# Squares built from the electrons' equations of motion: the π electrons of thiazole

Thiazole (C₃H₃NS, SMILES c1cscn1, with its heavy atoms numbered from the left). Bond lengths in Å: C1–C2 1.36; C4–N 1.28. We keep 6 electrons in 5 atom-centred combinations of RHF/6-31G* orbitals, and freeze the other 38. They are 1 = p(C1), 2 = p(C2), 3 = p(S), 4 = p(C4), 5 = p(N). Only the Coulomb integrals (pp|qq) are kept, and the mean field of the others is included in h. Off-diagonal elements of h that are smaller than 20 millihartree are dropped.

H = Σ h_pq E_pq + ½ Σ (pq|rs) (E_pq E_rs − δ_qr E_ps), where E_pq = a†_p↑ a_q↑ + a†_p↓ a_q↓. It is defined by these rounded integrals, in units of 5 millihartree, with h_pq = h_qp and (pq|rs) = (qp|rs) = (rs|pq). Any others are zero.
h11 = −342, h22 = −345, h33 = −350, h44 = −350, h55 = −372, h12 = −29, h15 = −29, h23 = −19, h34 = −19, h45 = −32
(11|11) = 125, (11|22) = 66, (11|33) = 39, (11|44) = 45, (11|55) = 68, (22|22) = 122, (22|33) = 54, (22|44) = 41, (22|55) = 44, (33|33) = 97, (33|44) = 54, (33|55) = 39, (44|44) = 123, (44|55) = 71, (55|55) = 148

Proved bounds are rounded outwards, and the gaps between them come from the printed numbers. Means, estimates and other approximate numbers below are rounded one at a time, so a list of them can miss its exact total in the last digit, and one that shows as zero may just be small. The bounds and gains that are used to compare choices come from unrounded coefficients, so a proof with rounded ones can differ from them. Choices that are combined are tuned again together, so their gains do not simply add.

The aim is to bound the lowest energy E of 6 electrons from below, with one pair of squares for each spin orbital. Write a1 = a_1↑, s1↓ = 2 a†_1↓ a_1↓ − 1, z1 = E_11 − 1, T12 = E_12 + E_21 and |A|² = A†A. In these terms,
H = −1238 − 61.5 z1 − 79 z2 − 115.5 z3 − 77.5 z4 − 76 z5 − 29 T12 − 29 T15 − 19 T23 − 19 T34 − 32 T45 + 62.5 z1² + 61 z2² + 48.5 z3² + 61.5 z4² + 74 z5² + 66 z1 z2 + 39 z1 z3 + 45 z1 z4 + 68 z1 z5 + 54 z2 z3 + 41 z2 z4 + 44 z2 z5 + 54 z3 z4 + 39 z3 z5 + 71 z4 z5

## A trial state

For an upper bound use a Gutzwiller state ψ. Start from the determinant with these molecular orbitals, given as unnormalized combinations of orbitals 1 to 5:
two electrons in each of (6, −2, −1, 17, 20), (−3, 4, 20, 5, −2) and (17, 20, 0, −6, 3)
Expand it in occupations of the original orbitals, and multiply each term by g_p for every doubly occupied p, with g = (0.7, 0.6, 0.8, 0.65, 0.7).
Summing exactly over its determinants gives, after rounding,
⟨z⟩ ≈ (−0.01, 0.08, 0.79, 0.01, 0.13), with the variances (0.35, 0.33, 0.18, 0.35, 0.35)
⟨T12⟩ ≈ 1.58, ⟨T15⟩ ≈ 0.87, ⟨T23⟩ ≈ 0.72, ⟨T34⟩ ≈ 0.72, ⟨T45⟩ ≈ 1.60
and E ≤ −1405.26.

## The squares

The commutator [a_p, H] is a sum of hops h_pq a_q, plus a_p times the potential of the other electrons. Take an operator of that form, with adjustable coefficients:
B_p = (φ_p + Δ_p s_p↓) a_p + Σ f_pq a_q, with φ_p = v_p + Σ Λ_pq z_q, and both sums over q ≠ p.
If B_p were exactly [a_p, H − μN], and removing an electron from p and adding one to it each cost a sharp energy w, measured from the chemical potential μ, then w a_p + B_p and w a_p† − B_p† would both annihilate the ground state. Scaling w and B_p together only changes the weight of their squares, so our w needn't be that energy. So let G_p be (|w a_p + B_p|² + |w a_p† − B_p†|²)/4w, plus the same with the spins exchanged. Its terms with six fermion operators cancel, and expanding gives
G_p = w/2 + ½ Σ f_pq (1 − Λ_pq/2w) T_pq + Δ_p (2 z_p² − 1) + (1 + Δ_p/w) φ_p z_p + (Σ f_pq² + Δ_p² + φ_p²)/2w ≥ 0.
We allow an f_pq only where h_pq isn't zero. Then f_pq + f_qp ≈ 2 h_pq would pay for a whole hop, though it is usually best to pay for only part. Each Δ_p takes 2 Δ_p z_p² out of the repulsion, and the constant is least when w² ≈ Σ f_pq² + Δ_p² + v_p². Whatever hopping is left over can still be bounded by filling levels, and whatever repulsion is left over can be dropped, so long as it stays positive.

## Using only each orbital's own repulsion

Begin with every Λ = 0. For charges that add up to zero, the repulsion is at least about 21.87 Σ z², so equal Δ could be at most about 10.9. Tuning all the coefficients numerically, and keeping the best of five attempts after rounding, gives
w1 = 42.5, B1 = (0.1 + 10.8 s1↓) a1 − 32.4 a2 − 25.3 a5
w2 = 28, B2 = (−5.3 + 12.2 s2↓) a2 − 21.4 a1 − 13 a3
w3 = 21.3, B3 = (−20.2 + 9.6 s3↓) a3 − 9.9 a2 − 10.5 a4
w4 = 25.8, B4 = (−2.8 + 11.4 s4↓) a4 − 12.7 a3 − 19.3 a5
w5 = 56.1, B5 = (−9.9 + 14.8 s5↓) a5 − 33.4 a1 − 42 a4

Expanded and rounded, without the terms that round to zero, these give
G1 ≈ 31.7 + 0.1 z1 − 16.2 T12 − 12.7 T15 + 21.6 z1²
G2 ≈ 16.2 − 7.6 z2 − 10.7 T12 − 6.5 T23 + 24.4 z2²
G3 ≈ 17.7 − 29.3 z3 − 5 T23 − 5.3 T34 + 19.2 z3²
G4 ≈ 14.5 − 4 z4 − 6.4 T34 − 9.7 T45 + 22.8 z4²
G5 ≈ 41.7 − 12.5 z5 − 16.7 T15 − 21 T45 + 29.6 z5²

What the unrounded G leave is
H − Σ G ≈ −1359.8 − 61.6 z1 − 71.4 z2 − 86.2 z3 − 73.5 z4 − 63.5 z5 − 2.1 T12 + 0.4 T15 − 7.6 T23 − 7.4 T34 − 1.4 T45 + 40.9 z1² + 36.6 z2² + 29.3 z3² + 38.7 z4² + 44.4 z5² + 66 z1 z2 + 39 z1 z3 + 45 z1 z4 + 68 z1 z5 + 54 z2 z3 + 41 z2 z4 + 44 z2 z5 + 54 z3 z4 + 39 z3 z5 + 71 z4 z5
Exact elimination shows that its quadratic part W(z), before rounding, is nonnegative for charges that add up to zero, so we can drop the square W(z − m), with the tuned centre m = (0.02, 0.12, 0.65, 0.09, 0.12), which has the same sum as z. With the unrounded coefficients, that leaves a constant of at least −1292.3 and a matrix of terms in the E_pq whose eigenvalues, rounded down, are −36.98, −18.1, −14.76, −13.95 and −10.77. Filling the lowest gives E ≥ −1292.3 − 2·36.98 − 2·18.1 − 2·14.76 = −1431.98.

The lower bound is at most 26.72 below the upper bound. Evaluating each nonnegative part in ψ shows where that slack lies.

| part | slack |
| --- | --- |
| G1 | 2.63 |
| G2 | 2.12 |
| G3 | 2.62 |
| G4 | 2.35 |
| G5 | 2.87 |
| the dropped square W(z − m) | 12.91 |
| the one-electron part, above its minimum | 1.21 |
| rounding of the total and of the rows above | 0.01 |

## Adding the other orbitals' charges

The Δ are limited by the patterns of charges on which W nearly vanishes, and it is smallest on about (0.4, −0.9, 1.0, −0.8, 0.3). These squares make each charge fluctuate, but say nothing about how different charges are correlated, so the bound acts as if they fluctuated together in the cheapest way. A term Λ_pq lets G_p limit the covariance of z_p and z_q, so it should help most where the covariance that the bound assumes is furthest from that in ψ. The table has every pair. The last column is the gain from allowing that pair's two Λ (computed, allowing several squares for each orbital, and not proved).

| pair | covariance that the bound assumes | in ψ | gain |
| --- | --- | --- | --- |
| 1–2 | −0.29 | −0.22 | 0.95 |
| 1–3 | 0.04 | −0.04 | 0.05 |
| 1–4 | 0.21 | −0.02 | 1.09 |
| 1–5 | −0.34 | −0.07 | 3.12 |
| 2–3 | −0.12 | −0.06 | 0.39 |
| 2–4 | −0.07 | −0.04 | 0.12 |
| 2–5 | 0.20 | −0.01 | 1.02 |
| 3–4 | −0.13 | −0.06 | 0.47 |
| 3–5 | 0.06 | −0.03 | 0.16 |
| 4–5 | −0.29 | −0.23 | 1.22 |

A pair can help with others though not alone, so we start from all those in the table, and leave out each in turn, smallest gain first, if 90% of their combined gain remains. With several squares still allowed, all the pairs in the table would together gain about 8.21, and 1–2, 1–4, 1–5, 2–5 and 4–5 alone give 7.92 of that. Tuning again as before, with just one G for each orbital, gives
w1 = 63, B1 = (−4.2 + 26.2 s1↓ + 13 z2 + 8.2 z4 + 19 z5) a1 − 41.9 a2 − 30.9 a5
w2 = 37.1, B2 = (−7.7 + 20.1 s2↓ + 14.7 z1 + 3.6 z5) a2 − 22.1 a1 − 17.2 a3
w3 = 15.1, B3 = (−14.5 + 6.6 s3↓) a3 − 7 a2 − 7.3 a4
w4 = 36.5, B4 = (−6 + 20.2 s4↓ + 4.1 z1 + 15.2 z5) a4 − 17.5 a3 − 21 a5
w5 = 77, B5 = (−17.3 + 31.9 s5↓ + 21.5 z1 + 8.4 z2 + 15.8 z4) a5 − 38.2 a1 − 50.3 a4

Expanded and rounded, without the terms that round to zero, these give
G1 ≈ 32.4 − 5.9 z1 − 0.9 z2 − 0.5 z4 − 1.3 z5 − 18.8 T12 − 13.1 T15 + 52.4 z1² + 1.3 z2² + 0.5 z4² + 2.9 z5² + 18.4 z1 z2 + 11.6 z1 z4 + 26.9 z1 z5 + 1.7 z2 z4 + 3.9 z2 z5 + 2.5 z4 z5
G2 ≈ 15.3 − 3.1 z1 − 11.9 z2 − 0.7 z5 − 8.9 T12 − 8.6 T23 + 2.9 z1² + 40.2 z2² + 0.2 z5² + 22.7 z1 z2 + 1.4 z1 z5 + 5.6 z2 z5
G3 ≈ 12.7 − 20.8 z3 − 3.5 T23 − 3.7 T34 + 13.2 z3²
G4 ≈ 14.4 − 0.7 z1 − 9.3 z4 − 2.5 z5 − 8.8 T34 − 8.3 T45 + 0.2 z1² + 40.4 z4² + 3.2 z5² + 6.4 z1 z4 + 1.7 z1 z5 + 23.6 z4 z5
G5 ≈ 41.1 − 4.8 z1 − 1.9 z2 − 3.5 z4 − 24.5 z5 − 16.4 T15 − 22.6 T45 + 3 z1² + 0.5 z2² + 1.6 z4² + 63.8 z5² + 2.3 z1 z2 + 4.4 z1 z4 + 30.4 z1 z5 + 1.7 z2 z4 + 11.9 z2 z5 + 22.3 z4 z5

What the unrounded G leave is
H − Σ G ≈ −1353.8 − 47 z1 − 64.4 z2 − 94.7 z3 − 64.1 z4 − 47 z5 − 1.4 T12 + 0.6 T15 − 6.9 T23 − 6.6 T34 − 1.1 T45 + 4 z1² + 19 z2² + 35.3 z3² + 18.9 z4² + 4 z5² + 22.6 z1 z2 + 39 z1 z3 + 22.6 z1 z4 + 7.6 z1 z5 + 54 z2 z3 + 37.6 z2 z4 + 22.6 z2 z5 + 54 z3 z4 + 39 z3 z5 + 22.6 z4 z5
Exact elimination shows that its quadratic part W(z), before rounding, is nonnegative for charges that add up to zero, so we can drop the square W(z − m), with the tuned centre m = (0, 0.12, 0.67, 0.08, 0.13), which has the same sum as z. With the unrounded coefficients, that leaves a constant of at least −1284.43 and a matrix of terms in the E_pq whose eigenvalues, rounded down, are −36.36, −18.22, −15.25, −15.25 and −12.23. Filling the lowest gives E ≥ −1284.43 − 2·36.36 − 2·18.22 − 2·15.25 = −1424.09.

The lower bound is at most 18.83 below the upper bound. Evaluating each nonnegative part in ψ shows where that slack lies.

| part | slack |
| --- | --- |
| G1 | 4.08 |
| G2 | 3.46 |
| G3 | 1.75 |
| G4 | 3.92 |
| G5 | 4.41 |
| the dropped square W(z − m) | 0.27 |
| the one-electron part, above its minimum | 0.93 |
| rounding of the total and of the rows above | 0.01 |

## Result

So −1424.09 ≤ E ≤ −1405.26 is proved for this Hamiltonian. The window is 18.83 wide (about 94 millihartree). Diagonalizing in floating point gives E ≈ −1407.12, which isn't part of the proof.

# The same method for the π electrons of formic anhydride

Formic anhydride (C₂H₂O₃, SMILES O=COC=O, with its heavy atoms numbered from the left). Bond lengths in Å: O1–C2, C4–O5 1.18. We keep 6 electrons in 5 atom-centred combinations of RHF/6-31G orbitals, and freeze the other 32. They are 1 = p(O1), 2 = p(C2), 3 = p(O3), 4 = p(C4), 5 = p(O5). Only the Coulomb integrals (pp|qq) are kept, and the mean field of the others is included in h. Off-diagonal elements of h that are smaller than 20 millihartree are dropped.

H = Σ h_pq E_pq + ½ Σ (pq|rs) (E_pq E_rs − δ_qr E_ps), where E_pq = a†_p↑ a_q↑ + a†_p↓ a_q↓. It is defined by these rounded integrals, in units of 5 millihartree, with h_pq = h_qp and (pq|rs) = (qp|rs) = (rs|pq). Any others are zero.
h11 = −389, h22 = −376, h33 = −476, h44 = −376, h55 = −389, h12 = −36, h13 = 4, h23 = −25, h34 = −25, h35 = 4, h45 = −36
(11|11) = 165, (11|22) = 75, (11|33) = 44, (11|44) = 36, (11|55) = 37, (22|22) = 131, (22|33) = 68, (22|44) = 41, (22|55) = 36, (33|33) = 163, (33|44) = 68, (33|55) = 44, (44|44) = 131, (44|55) = 75, (55|55) = 165

The aim is to bound the lowest energy E of 6 electrons from below, with one pair of squares for each spin orbital. Write a1 = a_1↑, s1↓ = 2 a†_1↓ a_1↓ − 1, z1 = E_11 − 1, T12 = E_12 + E_21 and |A|² = A†A. In these terms,
H = −1482 − 114.5 z1 − 90.5 z2 − 170.5 z3 − 90.5 z4 − 114.5 z5 − 36 T12 + 4 T13 − 25 T23 − 25 T34 + 4 T35 − 36 T45 + 82.5 z1² + 65.5 z2² + 81.5 z3² + 65.5 z4² + 82.5 z5² + 75 z1 z2 + 44 z1 z3 + 36 z1 z4 + 37 z1 z5 + 68 z2 z3 + 41 z2 z4 + 36 z2 z5 + 68 z3 z4 + 44 z3 z5 + 75 z4 z5

## A trial state

For an upper bound use a Gutzwiller state ψ. Start from the determinant with these molecular orbitals, given as unnormalized combinations of orbitals 1 to 5:
two electrons in each of (−4, 9, 50, 9, −4), (50, 23, 0, −1, 1) and (1, −1, 0, 23, 50)
Expand it in occupations of the original orbitals, and multiply each term by g_p for every doubly occupied p, with g = (0.45, 0.9, 0.7, 0.9, 0.45).
Summing exactly over its determinants gives, after rounding,
⟨z⟩ ≈ (0.28, −0.18, 0.81, −0.18, 0.28), with the variances (0.30, 0.34, 0.16, 0.34, 0.30)
⟨T12⟩ ≈ 1.70, ⟨T13⟩ ≈ −0.46, ⟨T23⟩ ≈ 0.66, ⟨T34⟩ ≈ 0.66, ⟨T35⟩ ≈ −0.46, ⟨T45⟩ ≈ 1.70
and E ≤ −1691.28.

## Using only each orbital's own repulsion

Begin with every Λ = 0. For charges that add up to zero, the repulsion is at least about 28.7 Σ z², so equal Δ could be at most about 14.4. Tuning all the coefficients numerically, and keeping the best of five attempts after rounding, gives
w1 = 49.3, B1 = (−22.7 + 25.1 s1↓) a1 − 39.4 a2 + 9.1 a3
w2 = 23.7, B2 = (4.3 + 8.6 s2↓) a2 − 19 a1 − 11 a3
w3 = 57.1, B3 = (−50.8 + 20.3 s3↓) a3 + 10.5 a1 − 26.5 a2 − 26.5 a4 + 10.5 a5
w4 = 23.7, B4 = (4.3 + 8.6 s4↓) a4 − 11 a3 − 19 a5
w5 = 49.3, B5 = (−22.7 + 25.1 s5↓) a5 + 9.1 a3 − 39.4 a4

Expanded and rounded, without the terms that round to zero, these give
G1 ≈ 27.7 − 34.3 z1 − 19.7 T12 + 4.6 T13 + 50.2 z1²
G2 ≈ 15.4 + 5.9 z2 − 9.5 T12 − 5.5 T23 + 17.2 z2²
G3 ≈ 48.7 − 68.9 z3 + 5.3 T13 − 13.3 T23 − 13.3 T34 + 5.3 T35 + 40.6 z3²
G4 ≈ 15.4 + 5.9 z4 − 5.5 T34 − 9.5 T45 + 17.2 z4²
G5 ≈ 27.7 − 34.3 z5 + 4.6 T35 − 19.7 T45 + 50.2 z5²

What the unrounded G leave is
H − Σ G ≈ −1616.9 − 80.2 z1 − 96.4 z2 − 101.6 z3 − 96.4 z4 − 80.2 z5 − 6.8 T12 − 5.8 T13 − 6.3 T23 − 6.3 T34 − 5.8 T35 − 6.8 T45 + 32.3 z1² + 48.3 z2² + 40.9 z3² + 48.3 z4² + 32.3 z5² + 75 z1 z2 + 44 z1 z3 + 36 z1 z4 + 37 z1 z5 + 68 z2 z3 + 41 z2 z4 + 36 z2 z5 + 68 z3 z4 + 44 z3 z5 + 75 z4 z5
Exact elimination shows that its quadratic part W(z), before rounding, is nonnegative for charges that add up to zero, so we can drop the square W(z − m), with the tuned centre m = (0.14, 0.16, 0.39, 0.17, 0.14), which has the same sum as z. With the unrounded coefficients, that leaves a constant of at least −1488.31 and a matrix of terms in the E_pq whose eigenvalues, rounded down, are −48.59, −37.89, −24.49, −24.29 and −24.02. Filling the lowest gives E ≥ −1488.31 − 2·48.59 − 2·37.89 − 2·24.49 = −1710.25.

The lower bound is at most 18.97 below the upper bound.

| part | slack |
| --- | --- |
| G1 | 1.57 |
| G2 | 0.84 |
| G3 | 3.73 |
| G4 | 0.84 |
| G5 | 1.57 |
| the dropped square W(z − m) | 7.67 |
| the one-electron part, above its minimum | 2.77 |
| rounding of the total and of the rows above | −0.02 |

## Adding the other orbitals' charges

The Δ are limited by the patterns of charges on which W nearly vanishes, and it is smallest on about (1.0, −0.7, 0.0, 0.7, −1.0). The table has every pair. The last column is the gain from allowing that pair's two Λ (computed, allowing several squares for each orbital, and not proved).

| pair | covariance that the bound assumes | in ψ | gain |
| --- | --- | --- | --- |
| 1–2 | −0.24 | −0.27 | 0.26 |
| 1–3 | 0.12 | −0.02 | 0.88 |
| 1–4 | −0.03 | 0.00 | 0.03 |
| 1–5 | −0.07 | 0.00 | 0.50 |
| 2–3 | −0.21 | −0.06 | 1.96 |
| 2–4 | 0.17 | 0.00 | 0.51 |
| 2–5 | −0.03 | 0.00 | 0.03 |
| 3–4 | −0.21 | −0.06 | 1.96 |
| 3–5 | 0.12 | −0.02 | 0.88 |
| 4–5 | −0.24 | −0.27 | 0.26 |

A pair can help with others though not alone, so we start from all those in the table, and leave out each in turn, smallest gain first, if 90% of their combined gain remains. With several squares still allowed, all the pairs in the table would together gain about 5.82, and 2–3, 2–4, 3–4 and 3–5 alone give 5.53 of that. Tuning again as before, with just one G for each orbital, gives
w1 = 38.4, B1 = (−17.9 + 20.1 s1↓) a1 − 30.5 a2 + 6.1 a3
w2 = 38.5, B2 = (15.8 s2↓ + 11.8 z3 + 2.6 z4) a2 − 30.6 a1 − 14.3 a3
w3 = 72.3, B3 = (−74.5 + 36.1 s3↓ + 9.8 z2 + 26 z4 + 20.9 z5) a3 + 11.5 a1 − 29.7 a2 − 27.7 a4 + 11.1 a5
w4 = 39.5, B4 = (4.2 + 15.6 s4↓ + 1.5 z2 + 5.5 z3) a4 − 17.3 a3 − 31.1 a5
w5 = 38.9, B5 = (−13.4 + 20.5 s5↓ − 7.6 z3) a5 + 7.7 a3 − 30.5 a4

Expanded and rounded, without the terms that round to zero, these give
G1 ≈ 21.1 − 27.3 z1 − 15.3 T12 + 3.1 T13 + 40.2 z1²
G2 ≈ 21.5 − 15.3 T12 − 6.1 T23 + 31.6 z2² + 1.8 z3² + 0.1 z4² + 16.6 z2 z3 + 3.7 z2 z4 + 0.8 z3 z4
G3 ≈ 60.6 − 10.1 z2 − 111.7 z3 − 26.8 z4 − 21.5 z5 + 5.8 T13 − 13.8 T23 − 11.4 T34 + 4.7 T35 + 0.7 z2² + 72.2 z3² + 4.7 z4² + 3 z5² + 14.7 z2 z3 + 3.5 z2 z4 + 2.8 z2 z5 + 39 z3 z4 + 31.3 z3 z5 + 7.5 z4 z5
G4 ≈ 23.5 + 0.2 z2 + 0.6 z3 + 5.9 z4 − 8 T34 − 15.6 T45 + 0.4 z3² + 31.2 z4² + 0.2 z2 z3 + 2.1 z2 z4 + 7.7 z3 z4
G5 ≈ 19.4 + 2.6 z3 − 20.5 z5 + 4.2 T35 − 15.3 T45 + 0.7 z3² + 41 z5² − 11.6 z3 z5

What the unrounded G leave is
H − Σ G ≈ −1628.1 − 87.2 z1 − 80.6 z2 − 62 z3 − 69.6 z4 − 72.5 z5 − 5.5 T12 − 4.8 T13 − 5.1 T23 − 5.6 T34 − 5 T35 − 5.2 T45 + 42.3 z1² + 33.2 z2² + 6.4 z3² + 29.5 z4² + 38.5 z5² + 75 z1 z2 + 44 z1 z3 + 36 z1 z4 + 37 z1 z5 + 36.5 z2 z3 + 31.7 z2 z4 + 33.2 z2 z5 + 20.5 z3 z4 + 24.3 z3 z5 + 67.5 z4 z5
Exact elimination shows that its quadratic part W(z), before rounding, is nonnegative for charges that add up to zero, so we can drop the square W(z − m), with the tuned centre m = (0.47, 0.05, 0.11, 0.29, 0.08), which has the same sum as z. With the unrounded coefficients, that leaves a constant of at least −1520.79 and a matrix of terms in the E_pq whose eigenvalues, rounded down, are −40.9, −31.1, −20.43, −20.38 and −20.35. Filling the lowest gives E ≥ −1520.79 − 2·40.9 − 2·31.1 − 2·20.43 = −1705.65.

The lower bound is at most 14.37 below the upper bound.

| part | slack |
| --- | --- |
| G1 | 1.37 |
| G2 | 1.16 |
| G3 | 4.34 |
| G4 | 1.35 |
| G5 | 1.66 |
| the dropped square W(z − m) | 2.46 |
| the one-electron part, above its minimum | 2.03 |

## Result

So −1705.65 ≤ E ≤ −1691.28 is proved for this Hamiltonian. The window is 14.37 wide (about 72 millihartree). Diagonalizing in floating point gives E ≈ −1691.47, which isn't part of the proof.

# The same method for the out-of-plane π electrons of formic anhydride with its O3–C4 bond stretched to 2.85 Å

Formic anhydride (C₂H₂O₃, SMILES O=COC=O, with its heavy atoms numbered from the left), with its O3–C4 bond stretched from 1.36 to 2.85 Å. Bond lengths in Å: O1–C2, C4–O5 1.18. We keep 6 electrons in 5 atom-centred combinations of RHF/6-31G orbitals, and freeze the other 32. They are 1 = p(O1), 2 = p(C2), 3 = p(O3), 4 = p(C4), 5 = p(O5). Only the Coulomb integrals (pp|qq) are kept, and the mean field of the others is included in h. Off-diagonal elements of h that are smaller than 20 millihartree are dropped.

H = Σ h_pq E_pq + ½ Σ (pq|rs) (E_pq E_rs − δ_qr E_ps), where E_pq = a†_p↑ a_q↑ + a†_p↓ a_q↓. It is defined by these rounded integrals, in units of 5 millihartree, with h_pq = h_qp and (pq|rs) = (qp|rs) = (rs|pq). Any others are zero.
h11 = −359, h22 = −332, h33 = −390, h44 = −306, h55 = −366, h12 = −36, h13 = 5, h23 = −26, h45 = −34
(11|11) = 163, (11|22) = 75, (11|33) = 44, (11|44) = 27, (11|55) = 25, (22|22) = 130, (22|33) = 68, (22|44) = 27, (22|55) = 24, (33|33) = 157, (33|44) = 36, (33|55) = 28, (44|44) = 129, (44|55) = 74, (55|55) = 169

The aim is to bound the lowest energy E of 6 electrons from below, with one pair of squares for each spin orbital. Write a1 = a_1↑, s1↓ = 2 a†_1↓ a_1↓ − 1, z1 = E_11 − 1, T12 = E_12 + E_21 and |A|² = A†A. In these terms,
H = −1325 − 106.5 z1 − 73 z2 − 135.5 z3 − 77.5 z4 − 130.5 z5 − 36 T12 + 5 T13 − 26 T23 − 34 T45 + 81.5 z1² + 65 z2² + 78.5 z3² + 64.5 z4² + 84.5 z5² + 75 z1 z2 + 44 z1 z3 + 27 z1 z4 + 25 z1 z5 + 68 z2 z3 + 27 z2 z4 + 24 z2 z5 + 36 z3 z4 + 28 z3 z5 + 74 z4 z5

## A trial state

For an upper bound use a Gutzwiller state ψ. Start from the determinant with these molecular orbitals, given as unnormalized combinations of orbitals 1 to 5:
two electrons in each of (−1, 2, 10, 0, 0), (5, 2, 0, 0, 0) and (0, 0, 0, 3, 5)
Expand it in occupations of the original orbitals, and multiply each term by g_p for every doubly occupied p, with g = (0.5, 0.9, 0.55, 0.6, 0.65).
Summing exactly over its determinants gives, after rounding,
⟨z⟩ ≈ (0.44, −0.24, 0.80, −0.32, 0.32), with the variances (0.30, 0.38, 0.17, 0.29, 0.29)
⟨T12⟩ ≈ 1.58, ⟨T13⟩ ≈ −0.64, ⟨T23⟩ ≈ 0.99, ⟨T45⟩ ≈ 1.75
and E ≤ −1500.13.

## Using only each orbital's own repulsion

Begin with every Λ = 0. For charges that add up to zero, the repulsion is at least about 29.5 Σ z², so equal Δ could be at most about 14.8. Tuning all the coefficients numerically, and keeping the best of five attempts after rounding, gives
w1 = 41.9, B1 = (−20.6 + 23.5 s1↓) a1 − 31.9 a2 + 8.1 a3
w2 = 46.5, B2 = (11.5 + 9.3 s2↓) a2 − 35.4 a1 − 27 a3
w3 = 33.6, B3 = (−32 + 22.4 s3↓) a3 + 6.5 a1 − 19.5 a2
w4 = 18.1, B4 = (3.3 + 10.9 s4↓) a4 − 14.3 a5
w5 = 55.4, B5 = (−35.4 + 26.2 s5↓) a5 − 44 a4

Expanded and rounded, without the terms that round to zero, these give
G1 ≈ 22 − 32.2 z1 − 16 T12 + 4.1 T13 + 47 z1²
G2 ≈ 37.6 + 13.8 z2 − 17.7 T12 − 13.5 T23 + 18.6 z2²
G3 ≈ 23.4 − 53.3 z3 + 3.3 T13 − 9.8 T23 + 44.8 z3²
G4 ≈ 7.4 + 5.3 z4 − 7.2 T45 + 21.8 z4²
G5 ≈ 36.5 − 52.1 z5 − 22 T45 + 52.4 z5²

What the unrounded G leave is
H − Σ G ≈ −1451.9 − 74.3 z1 − 86.8 z2 − 82.2 z3 − 82.8 z4 − 78.4 z5 − 2.4 T12 − 2.3 T13 − 2.8 T23 − 4.9 T45 + 34.5 z1² + 46.4 z2² + 33.7 z3² + 42.7 z4² + 32.1 z5² + 75 z1 z2 + 44 z1 z3 + 27 z1 z4 + 25 z1 z5 + 68 z2 z3 + 27 z2 z4 + 24 z2 z5 + 36 z3 z4 + 28 z3 z5 + 74 z4 z5
Exact elimination shows that its quadratic part W(z), before rounding, is nonnegative for charges that add up to zero, so we can drop the square W(z − m), with the tuned centre m = (0.04, 0.18, 0.36, −0.03, 0.45), which has the same sum as z. With the unrounded coefficients, that leaves a constant of at least −1309.06 and a matrix of terms in the E_pq whose eigenvalues, rounded down, are −39.82, −37.25, −29.84, −29.74 and −29.63. Filling the lowest gives E ≥ −1309.06 − 2·39.82 − 2·37.25 − 2·29.84 = −1522.88.

The lower bound is at most 22.75 below the upper bound.

| part | slack |
| --- | --- |
| G1 | 3.42 |
| G2 | 1.06 |
| G3 | 5.15 |
| G4 | 1.81 |
| G5 | 2.22 |
| the dropped square W(z − m) | 8.02 |
| the one-electron part, above its minimum | 1.06 |
| rounding of the total and of the rows above | 0.01 |

## Adding the other orbitals' charges

The Δ are limited by the patterns of charges on which W nearly vanishes, and it is smallest on about (0.0, −0.2, 0.2, −1.0, 1.0). The table has every pair. The last column is the gain from allowing that pair's two Λ (computed, allowing several squares for each orbital, and not proved).

| pair | covariance that the bound assumes | in ψ | gain |
| --- | --- | --- | --- |
| 1–2 | −0.27 | −0.26 | 1.65 |
| 1–3 | 0.14 | −0.05 | 2.40 |
| 1–4 | −0.02 | 0.00 | 0.01 |
| 1–5 | −0.05 | 0.00 | 0.08 |
| 2–3 | −0.21 | −0.12 | 1.95 |
| 2–4 | 0.07 | 0.00 | 0.05 |
| 2–5 | 0.03 | 0.00 | 0.01 |
| 3–4 | −0.05 | 0.00 | 0.13 |
| 3–5 | 0.00 | 0.00 | 0.00 |
| 4–5 | −0.19 | −0.29 | 0.73 |

A pair can help with others though not alone, so we start from all those in the table, and leave out each in turn, smallest gain first, if 90% of their combined gain remains. With several squares still allowed, all the pairs in the table would together gain about 3.62, and 1–3, 3–4 and 4–5 alone give 3.45 of that. Tuning again as before, with just one G for each orbital, gives
w1 = 33.3, B1 = (−9.3 + 19.1 s1↓ − 12.7 z3) a1 − 25.2 a2 + 6.3 a3
w2 = 57.2, B2 = (15.3 + 15.9 s2↓) a2 − 43.3 a1 − 31.8 a3
w3 = 29.2, B3 = (−25.9 + 20.5 s3↓ − 7.5 z1 + 2.9 z4) a3 + 5.2 a1 − 16.2 a2
w4 = 2, B4 = (−1.3 + 2 s4↓ + 3.9 z5) a4
w5 = 49.8, B5 = (−31.3 + 16.8 s5↓ − 25.7 z4) a5 − 49.9 a4

Expanded and rounded, without the terms that round to zero, these give
G1 ≈ 14.5 − 14.6 z1 + 3.5 z3 − 12.6 T12 + 3.8 T13 + 38.2 z1² + 2.4 z3² − 20 z1 z3
G2 ≈ 42.2 + 19.6 z2 − 21.7 T12 − 15.9 T23 + 31.8 z2²
G3 ≈ 17.7 + 6.7 z1 − 44.1 z3 − 2.6 z4 + 2.9 T13 − 8.1 T23 + z1² + 41 z3² + 0.1 z4² − 12.8 z1 z3 − 0.7 z1 z4 + 4.9 z3 z4
G4 ≈ 0.4 − 2.6 z4 − 2.5 z5 + 4 z4² + 3.8 z5² + 7.8 z4 z5
G5 ≈ 45.8 + 16.2 z4 − 41.9 z5 − 31.4 T45 + 6.6 z4² + 33.6 z5² − 34.4 z4 z5

What the unrounded G leave is
H − Σ G ≈ −1445.6 − 98.5 z1 − 92.6 z2 − 95 z3 − 88.5 z4 − 86.1 z5 − 1.8 T12 − 1.7 T13 − 2 T23 − 2.6 T45 + 42.3 z1² + 33.2 z2² + 35.1 z3² + 53.7 z4² + 47.1 z5² + 75 z1 z2 + 76.7 z1 z3 + 27.7 z1 z4 + 25 z1 z5 + 68 z2 z3 + 27 z2 z4 + 24 z2 z5 + 31.1 z3 z4 + 28 z3 z5 + 100.6 z4 z5
Exact elimination shows that its quadratic part W(z), before rounding, is nonnegative for charges that add up to zero, so we can drop the square W(z − m), with the tuned centre m = (0.42, 0.06, 0.19, −0.08, 0.41), which has the same sum as z. With the unrounded coefficients, that leaves a constant of at least −1290.15 and a matrix of terms in the E_pq whose eigenvalues, rounded down, are −40.21, −39.87, −34.74, −34.4 and −34.38. Filling the lowest gives E ≥ −1290.15 − 2·40.21 − 2·39.87 − 2·34.74 = −1519.79.

The lower bound is at most 19.66 below the upper bound.

| part | slack |
| --- | --- |
| G1 | 3.34 |
| G2 | 1.39 |
| G3 | 4.88 |
| G4 | 0.44 |
| G5 | 2.01 |
| the dropped square W(z − m) | 6.36 |
| the one-electron part, above its minimum | 1.24 |

## Result

So −1519.79 ≤ E ≤ −1500.13 is proved for this Hamiltonian. The window is 19.66 wide (about 98 millihartree). Diagonalizing in floating point gives E ≈ −1500.26, which isn't part of the proof.